Weighted clusters for a compass-type model on a bond-depleted body-centred cubic lattice, K = (0.4, 1)

Spins 1/2 with Pauli matrices σ = (X, Y, Z) sit on an infinite body-centred cubic lattice with 1/3 of its bonds removed. Its 3D cell has three sites (A1, A2, B), and B(1,1,0) is B shifted by (1,1,0) cells. Each cell's eight bonds form two symmetry classes:
class 1, K₁ = 0.4: x-bonds A1–B, A1–B(1,1,0); y-bonds A2–B(1,0,1), A2–B(0,1,1) (making sheets)
class 2, K₂ = 1: x-bonds A1–A2, A1–A2(−1,−1,0); y-bonds A1–A2(−1,0,0), A1–A2(0,−1,0) (making sheets)
H = Σ K σᵞᵢσᵞⱼ counts each bond once. Here γ is the bond's own axis. Bound the ground-state energy per site, e.

Bounds are rounded outwards (lower ones down, upper ones up). Gaps and percentages come from the printed numbers.

Let k₁, k₂ be the means of ⟨σᵞσᵞ⟩ over each class. Then e = (8/15)k₁ + (4/3)k₂. A symmetry that permutes the bonds' axes permutes X, Y and Z with them, by a rotation that includes time reversal if the permutation is odd. A site's half of its bonds splits by axis into anticommuting sums, with norms (1.4, 1) at A1 and (0.4, 0.4) at B. Their squares add, so e ≥ −(2/3)√(1.4² + 1²) − (1/3)√(0.4² + 0.4²) ≥ −1.3356.

Any state bounds e from above. These repeat a unit along the given cell vectors, perhaps with commuting or disjoint gates on top, so that interval arithmetic can evaluate them on the infinite lattice.
optimized unit | repeated by | e ≤
three unentangled spins | (1,0,0) (0,1,0) (0,0,1) | −0.9454
three spins with 8 commuting gates exp(−iθSᶻSᶻ), one a bond, in local axes | (1,0,0) (0,1,0) (0,0,1) | −1.0210
one 16-site and two 1-site clusters | (1,2,−1) (1,0,1) (1,−1,−1) | −0.9948
one 16-site and two 1-site clusters joined by four 4-site gates | (1,2,−1) (1,0,1) (1,−1,−1) | −1.0200

For Anderson's cluster bound, spread one cell's total couplings, 1.6 for k₁ and 4 for k₂, over the matching terms in a cluster, to make an operator W. Averaged over its symmetry copies, ⟨W⟩ = 3e in the ground state, so e ≥ λ/3 for its lowest eigenvalue λ. The weights can be tuned, and other terms added with weights that cancel over equivalent places, since neither changes that average. These are six of 50 clusters tried with tuned weights, each the best trade-off of bound and simplicity in its size range, except V, picked as a weaker contrast:
I, a class-2 square with one of its 16 neighbours: A1, A2, A1(1,0,0), A2(0,−1,0), B(0,0,1)
II, a class-2 bond with five of its ten neighbours: A1, A2, B(1,1,0), A1(1,0,0), A1(0,1,0), A2(−1,0,0), A2(0,−1,0)
III, a class-2 bond with seven of its ten neighbours: A1, A2, B(1,1,0), A1(1,0,0), A1(0,1,0), A2(−1,0,0), A2(0,−1,0), B(1,0,1), B(0,1,1)
IV, a class-2 bond with nine of its ten neighbours: A1, A2, B(1,1,0), A1(1,1,0), A2(−1,−1,0), A1(1,0,0), A1(0,1,0), A2(−1,0,0), A2(0,−1,0), B(1,0,1), B(0,1,1)
V, B with its four neighbours and six further sites: B, A1, A1(−1,−1,0), A2(−1,0,−1), A2(0,−1,−1), A1(0,0,−1), A2(−1,−1,0), B(1,1,0), B(1,−1,0), B(−1,1,0), B(−1,−1,0)
VI, a square with eight of its 14 neighbours and two further sites: A1, A2(−1,0,0), B(0,0,1), A2(0,−1,0), A2, A2(−1,−1,0), A1(0,0,1), A1(−1,−1,1), A1(1,0,0), A1(−1,0,0), A1(0,1,0), A1(0,−1,0), B(1,0,0), B(0,1,0)

The table has certified lower bounds on e, with the number of free weights in brackets. The gap is from a row's best bound to the best trial state's energy, relative to that energy's magnitude, 1.0210.
cluster | sites | bonds by class | equal weights | tuned weights | added pair terms | added four-site terms | gap | seconds
I | 5 | 1+4 | −1.3330 | −1.2572 (3) | −1.2572 (12) | −1.2001 (24) | 18% | 0.2
II | 7 | 1+7 | −1.2642 | −1.2052 (3) | −1.2052 (12) | −1.1920 (24) | 17% | 0.7
III | 9 | 3+7 | −1.2765 | −1.1777 (4) | −1.1680 (24) | not run | 14% | 0.7
IV | 11 | 4+9 | −1.2685 | −1.1678 (7) | −1.1417 (57) | not run | 12% | 11
V | 11 | 8+4 | −1.7886 | −1.7105 (1) | −1.7105 (3) | not run | 68% | 0.5
VI | 14 | 8+12 | −1.2054 | −1.1456 (5) | −1.1205 (41) | not run | 9.7% | 28
On VI, tuned weights close 32% of the gap from −1.2054 and added pair terms 14%. The 9 sites of III beat the 11 of V by 0.5425.

Number the sites of VI from 1 to 14. Each row's terms share its weight evenly.
for | terms | equal weight | mean in a ground state of that W | tuned weight
k₁ | 2–3, 3–4 | 0.4 | −0.271 | 0.95
k₁ | 3–7, 3–8 | 0.4 | −0.932 | 0.42
k₁ | 9–13, 10–14, 11–14, 12–13 | 0.8 | −0.887 | 0.23
k₂ | 1–2, 1–4 | 2/3 | −0.368 | 0.86
k₂ | 1–5, 1–6 | 2/3 | −0.744 | 0.91
k₂ | 2–10, 2–11, 4–9, 4–12 | 4/3 | −0.829 | 1.22
k₂ | 5–9, 5–11, 6–10, 6–12 | 4/3 | −0.434 | 1.01
Equal weights let k₂ be −0.829 on 2–10 but −0.368 on the equivalent 1–2. Tuning gives these two terms the weights 0.31 and 0.43, and both means become −0.600 in a mixture of the tuned W's lowest states. With these rounded weights, interval Cholesky factorization proves W ≥ −3.4367, so e ≥ −1.1456.

That optimum still tells apart operators that the lattice makes equivalent. Added terms equalize the set below, the best of up to four tried, using two of the 36 further free weights.
added terms | mean beforehand | weight
Y₂Y₄ | 0.578 | −0.47
X₇X₈ | 1.000 | 0.15
X₁₀X₁₁, X₉X₁₂ | 0.644 | 0.32
The seven earlier weights are now 0.91, 0.56, 0.13, 0.8, 0.66, 1.94, 0.6. With this rounding, W ≥ −3.3756, so e ≥ −1.1252, a gain of 0.0204. The table's −1.1205 comes from a separate certificate, with all 41 free weights tuned to seven decimals.

The best lower bound is the table's entry for VI with added pair terms, whose certificate isn't printed. So −1.1205 ≤ e ≤ −1.0210, which is 0.0756 to 0.1751 below the unentangled state's −0.9454. Diagonalizing 12 sites with periods (2,0,0) (1,0,−1) (0,2,0) gives an uncertified −1.0782.
uncertified mean | optimum of cluster VI | best trial state | difference × coefficient in e
k₁ | −0.6063 | −0.5416 | 0.0345
k₂ | −0.5978 | −0.5492 | 0.0648
The last column adds up to 0.0993, which differs from cluster VI's gap of 0.0995 owing to rounding.

Retuning cluster IV, without added terms, at other values of K₁ gives these bounds, beside its uncertified means:
K₁ | e ≥ | k₁ | k₂
−0.2 | −0.9823 | 0.66 | −0.60
0 | −0.8464 | 0.00 | −0.63
0.2 | −0.9823 | −0.66 | −0.60
0.6 | −1.3651 | −0.76 | −0.57
0.8 | −1.5715 | −0.79 | −0.55
1.2 | −2.0091 | −0.85 | −0.49
Used as a trial state at another K₁, the original ground state has energy e + ((4/3)k₁)(K₁ − 0.4), which can't be below that row's bound. Since e ≤ −1.0210, K₁ = 1.2 gives k₁ ≥ (−2.0091 + 1.0210)/(16/15) ≥ −0.927 and K₁ = 0 gives k₁ ≤ (−0.8464 + 1.0210)/(−8/15) ≤ −0.327.